Ising model on the lattice of A15 chains, with J₁, J₂ and J₄′

The infinite lattice of A15 chains has sites (0,2,−1), (2,−1,0), (2,1,0), (0,2,1), (−1,0,2), (1,0,2), repeated with periods (4,0,0), (0,4,0) and (0,0,4), with metric R² = x² + y² + z². Each site has a spin σ = ±1, and H = Σ J σᵢσⱼ, counting each pair once, with couplings labelled by symmetry class.

class | R² | example | pairs per site
1 | 4 | (2,−1,0) to (2,1,0) | 1
2 | 6 | (2,1,0) to (0,2,1) | 4
4′ | 16 | (2,−3,0) to (2,1,0), a site at its midpoint | 1

Bound the ground-state energy per site, E₀, for (J₁, J₂, J₄′) = (3, 1, 1), (3, −1, 3), (3, −1, 1) and (1, 1, 1).

With spatial averages C = ⟨σᵢσⱼ⟩, the energy per site is E = J₁C₁ + 4J₂C₂ + J₄′C₄′. An inequality that holds in every state of a small cluster can be averaged over all the cluster's symmetry images. That makes it a linear constraint on these moments in any configuration, periodic or not. Below, a, b, c, … are the values on a cluster's sites, in order, and brackets give the classes of their pairs. Each step adds a constraint that the last optimum violates, and minimizes E again. The steps were picked from a wider search, with the final certificate known.

For (3, 1, 1), E = 3C₁ + 4C₂ + C₄′. Term by term, E ≥ −8 at the moments (C₁, C₂, C₄′) = (−1, −1, −1).
On the triangle a (2,−1,0), b (2,1,0), c (1,0,2) [ab in class 1; ac, bc in 2], ⟨(a+b+c)²⟩ = 3 + 2C₁ + 4C₂ ≥ 1, as the sum is odd, so L₁ = 1 + C₁ + 2C₂ ≥ 0. It was −2 at the last optimum; now linear programming gives E ≥ −4 at (−1, 0, −1).
On the straight row a (2,−1,0), b (2,1,0), c (2,3,0) [ab, bc in 1; ac in 4′], (a+b+c)² ≥ 1 gives L₂ = 1 + 2C₁ + C₄′ ≥ 0. It was −2; now E ≥ −3 at (0, −1/2, −1).
On (2,1,0), (0,2,1), (1,0,2) [all pairs in class 2], (a+b+c)² ≥ 1 gives L₃ = 1 + 3C₂ ≥ 0. It was −1/2; now E ≥ −8/3 at (−1/3, −1/3, −1/3).
The certificate is E + 8/3 = L₁ + L₂ + (2/3)L₃, in which no term is negative. From above, a search of periodic cells suggests σ = −1 only at (3,0,−2), (0,2,−1), (2,−1,0), (0,2,1), (3,0,2), (2,1,4), with periods (4,0,0), (0,4,4), (0,4,−4) (12-site cell). Per cell 8 of 12, 32 of 48 and 8 of 12 pairs are antiparallel, which matches the optimum, so E₀ = −8/3.
Relative to the ordering energy (a uniformly random configuration’s energy minus this one’s), 8/3, the gap went 200%, 50%, 13%, 0, and dropping one constraint reopens it to 25% (L₁), 50% (L₂) or 13% (L₃). For general couplings the multipliers are J₁ − 2J₄′ on L₁, J₄′ on L₂ and (4J₂ + 4J₄′ − 2J₁)/3 on L₃. Varying J₄′ alone, the proof holds for 1/2 ≤ J₄′ ≤ 3/2. Below 1/2 the structure is beaten by σ = −1 only where x + y + z ≡ 1 mod 4 (6-site cell), with moments (−1, 0, 1). Above 3/2 it is beaten by σ = −1 only at (−1,0,−2), (1,0,−2), (2,1,0), (−2,3,0), (2,3,0), (0,−2,1), (0,2,1), (3,0,2), (5,0,2), (0,−2,3), (0,2,3), (2,1,4), with periods (4,4,4), (4,−4,4), (−4,4,4) (24-site cell), with moments (0, −1/3, −1).

For (3, −1, 3), E = 3C₁ − 4C₂ + 3C₄′. With L₁ to L₃, E ≥ −7 at (0, 1, −1).
On the sites of L₁, (a+b−c)² ≥ 1 gives L₄ = 1 + C₁ − 2C₂ ≥ 0. It was −1; now E ≥ −5 at (0, 1/2, −1).
On the tetrahedron a (2,−1,0), b (1,0,2), c (0,2,1), d (2,3,0) [ab, bc, cd in 2; da in 4′], one of a = b, b = c, c = d, d ≠ a must fail. Their failure rates obey 3(1 − C₂)/2 + (1 + C₄′)/2 ≥ 1, or L₅ = 2 − 3C₂ + C₄′ ≥ 0. It was −1/2; now E ≥ −13/3 at (0, 1/3, −1).
The certificate is E + 13/3 = (3/2)L₂ + (4/3)L₅ + (1/6)(1 + C₄′). Take σ = −1 only at (1,0,−2), (3,0,−2), (0,−2,−1), (2,−1,0), (2,1,0), (−2,3,0), (0,−2,1), (0,2,1), (1,0,2), (3,0,2), (0,2,3), (2,1,4), with periods (4,4,4), (4,−4,4), (−4,4,4) (24-site cell). Per cell 12 of 24, 32 of 96 and 24 of 24 pairs are antiparallel, which matches the optimum, so E₀ = −13/3.
Relative to the ordering energy, 13/3, the gap went 62%, 15%, 0, and dropping one constraint reopens it to 38% (L₂) or 15% (L₅). The simpler choice of σ = −1 only where 2x + 3y + z ≡ 0, 1, 3 mod 8 (12-site cell) has moments (−1/3, 1/3, −1/3), so the certificate's nonzero terms are L₅ = 2/3 and 1 + C₄′ = 2/3, and it lies (4/3)·(2/3) + (1/6)·(2/3) = 1 above the lower bound.

For (3, −1, 1), E = 3C₁ − 4C₂ + C₄′. With L₁ to L₅, E ≥ −20/7 at (−1/7, 3/7, −5/7).
On (−2,1,0), (0,2,1), (1,0,2) [ab, bc in 2; ac in a further class 3, with R² = 14], (a−b+c)² ≥ 1 gives 1 − 2C₂ + C₃ ≥ 0. On a (0,2,−1), b (2,−1,0), c (2,1,0), d (2,3,0), e (1,0,2) [bc, cd in 1; ac, ad, be, ce in 2; ab, ae, de in 3; bd in 4′], ⟨(b+c+d−a−e)²⟩ = 5 + 4C₁ − 8C₂ + 2C₄′ − 2C₃ ≥ 1, so 2 + 2C₁ − 4C₂ + C₄′ − C₃ ≥ 0. Adding these two cancels C₃ and leaves L₆ = 3 + 2C₁ − 6C₂ + C₄′ ≥ 0. It was −4/7; now E ≥ −8/3 at (−1/3, 1/3, −1/3).
The certificate is E + 8/3 = (2/3)L₂ + L₄ + (1/3)L₆. Take σ = −1 only where 2x + 3y + z ≡ 0, 1, 3 mod 8 (12-site cell). Per cell 8 of 12, 16 of 48 and 8 of 12 pairs are antiparallel, which matches the optimum, so E₀ = −8/3.
Relative to the ordering energy, 8/3, the gap went 7.1%, 0, and dropping one constraint reopens it to 50% (L₂), 25% (L₄) or 7.1% (L₆). As C₄′ = −1/3 + (1/3)L₂ − 2L₄ + (2/3)L₆, any configuration within ε of E₀ has −1/3 − 2ε ≤ C₄′ ≤ −1/3 + 2ε.

For (1, 1, 1), E = C₁ + 4C₂ + C₄′. With L₁ to L₆, E ≥ −7/3 at (0, −1/3, −1).
The certificate is E + 7/3 = (1/2)L₂ + (4/3)L₃ + (1/2)(1 + C₄′). Take σ = −1 only at (−1,0,−2), (1,0,−2), (2,1,0), (−2,3,0), (2,3,0), (0,−2,1), (0,2,1), (3,0,2), (5,0,2), (0,−2,3), (0,2,3), (2,1,4), with periods (4,4,4), (4,−4,4), (−4,4,4) (24-site cell). Per cell 12 of 24, 64 of 96 and 24 of 24 pairs are antiparallel, which matches the optimum, so E₀ = −7/3.
Relative to the ordering energy, 7/3, dropping one constraint reopens the gap to 14% (L₂) or 71% (L₃). For general couplings the multipliers are J₁/2 on L₂, 4J₂/3 on L₃ and (2J₄′ − J₁)/2 on (1 + C₄′). Varying J₄′ alone, the proof holds for J₄′ ≥ 1/2. Below 1/2 the structure is beaten by σ = −1 only at (3,0,−2), (0,2,−1), (2,−1,0), (0,2,1), (3,0,2), (2,1,4), with periods (4,0,0), (0,4,4), (0,4,−4) (12-site cell), with moments (−1/3, −1/3, −1/3).

The searches whose results were kept took 0.03 s, with candidate clusters and inequalities already listed.